Rydberg blockade on a 17-site patch of the kagome lattice, at detuning Δ = 0.5

17 atoms sit on a triangular grid of spacing 1 (dots are empty):
   .   1   .   .
 .   2   3   4   .
   5   .   6   .
 7   8   9  10  11
   .  12   .  13
 .  14  15  16   .
   .   .  17   .
A radius of 1.3 blockades 26 pairs. No such pair may be doubly excited. In units of half the Rabi frequency, H = −Σ σˣᵢ − Δk on the allowed configurations, where k counts excited atoms and Δ = 0.5. Bound the lowest energy E₀.

Bounds, including those on Hψ/ψ, ⟨k⟩ and the cliques' levels, are rounded outwards (lower ones down, upper ones up). Widths come from the printed bounds.

Keeping the blockade only inside the cliques {1,2}, {3,4,6}, {5,7,8}, {9,12}, {10,11,13}, {14}, {15,16,17} enlarges the space, which can only lower the energy. Each clique is then a superatom whose drive grows as √size, with lowest level −(0.5 + √(0.25 + 4×3))/2 = −2, −(0.5 + √(0.25 + 4×2))/2 > −1.687 and −(0.5 + √(0.25 + 4×1))/2 > −1.281, so E₀ ≥ −4×2 − 2×1.687 − 1.281 = −12.655.

Off-diagonal elements are ≤ 0, so E₀ ≥ min Hψ/ψ for any ψ > 0 (Barta). The N(k) configurations with k excitations leave at most F(k) atoms free to be excited. Take ψ = 0.75ᵏ. Then Hψ/ψ (last column) is lowest for an excited set that leaves the most free:
k | N | such a set | its free atoms | F | −k/0.75 − 0.5k − 0.75F ≥
0 | 1 | {} | {1…17} | 17 | −12.75
1 | 17 | {1} | {4…17} | 14 | −12.34
2 | 110 | {1,4} | {5,7…17} | 12 | −12.67
3 | 342 | {1,4,5} | {9…17} | 9 | −12.25
4 | 531 | {1,4,14,17} | {5,7…11,13} | 7 | −12.59
5 | 391 | {1,4,5,9,11} | {14,15,16,17} | 4 | −12.17
6 | 118 | {1,4,5,9,11,14} | {16,17} | 2 | −12.5
7 | 9 | {1,4,5,9,11,14,16} | {} | 0 | −12.84
So this ψ gives E₀ ≥ −12.84. From above, ψ = 0.7ᵏ weights the rows by N×0.49ᵏ ≈ 1, 8.33, 26.4, 40.2, 30.6, 11.0, 1.63, 0.0610. The unrounded weights give ⟨k⟩ ≥ 3.098, so E₀ ≤ −(0.5 + 2/0.7)⟨k⟩ ≤ −10.40.

Now let ψ be any function of k. Barta gives E₀ ≥ −12.41 if every ratio r(k) = ψ(k+1)/ψ(k) has F(k)r(k) ≤ 12.41 − 0.5k − k/r(k−1). Rounding each down:
  r(0) = 12.41/17 → 0.73
  r(1) = (12.41 − 0.5 − 1/0.73)/14 → 0.7528
  r(2) = (12.41 − 1 − 2/0.7528)/12 → 0.7294
  r(3) = (12.41 − 1.5 − 3/0.7294)/9 → 0.7552
  r(4) = (12.41 − 2 − 4/0.7552)/7 → 0.7304
  r(5) = (12.41 − 2.5 − 5/0.7304)/4 → 0.7661
  r(6) = (12.41 − 3 − 6/0.7661)/2 → 0.789
and finally 12.41 − 3.5 − 7/0.789 ≈ 0.038 ≥ 0. This is a tridiagonal eigenproblem with squared off-diagonals (k+1)F(k) = 17, 28, 36, 36, 35, 24, 14. Rayleigh's upper bound replaces F(k) by its mean (k+1)N(k+1)/N(k), giving 17, 2²×110/17 ≈ 25.9, 3²×342/110 ≈ 28.0, 4²×531/342 ≈ 24.8, 5²×391/531 ≈ 18.4, 6²×118/391 ≈ 10.9, 7²×9/118 ≈ 3.74.

Or each excited atom brings its own factor:
atoms | neighbours | factor | true occupation ≈
1, 17 | 1: {2,3} | 0.79 | 0.36
4, 14 | 4: {3,6} | 0.97 | 0.45
7, 11 | 7: {5,8} | 0.76 | 0.34
2, 16 | 2: {1,3,5} | 0.79 | 0.16
5, 13 | 5: {2,7,8} | 0.76 | 0.15
3, 15 | 3: {1,2,4,6} | 0.36 | 0.03
6, 12 | 6: {3,4,9,10} | 0.55 | 0.07
8, 10 | 8: {5,7,9,12} | 0.47 | 0.06
9 | 9: {6,8,10,12} | 0.92 | 0.31
Of the 1519 configurations, none is worse than the first of these three:
  {2,4,8,10,14,16} excited, none free: −3 − 2/0.79 − 2/0.97 − 2/0.47 ≥ −11.849
  {1,4,8,10,14,16} excited, none free: −3 − 2/0.79 − 2/0.97 − 2/0.47 ≥ −11.849
  {1,4,8,10,14,17} excited, none free: −3 − 2/0.79 − 2/0.97 − 2/0.47 ≥ −11.849
So E₀ ≥ −11.849, against −12.84 with one factor.

Barta's and Rayleigh's bounds, each optimized separately, with parameters counted after symmetry and widths relative to the 7.3162 that driving provably gains below −3.5:
  ψ(k), from the two tridiagonal eigenvalues (7 parameters): [−12.4091, −10.4280], 27%
  a factor per excited atom (9 parameters): [−11.8152, −10.7847], 14%
  × a function of k (15 parameters): [−11.4650, −10.7904], 9.2%
  × a factor per free atom (21 parameters, 0.2 s): [−10.9634, −10.8145], 2.0%
  × pair factors at distance 2 in the blockade graph (34 parameters, 0.3 s): [−10.9245, −10.8150], 1.5%
  eigenvector (all 1519 configurations): [−10.8163, −10.8162]

Elsewhere ψ(k) gives [−3.70, −3.52] at Δ = −4, [−10.60, −8.99] at Δ = 0, [−19.39, −16.65] at Δ = 2 and [−140.70, −140.18] at Δ = 20. For large Δ the ends approach −7Δ − 14/Δ and −7Δ − 3.74/Δ.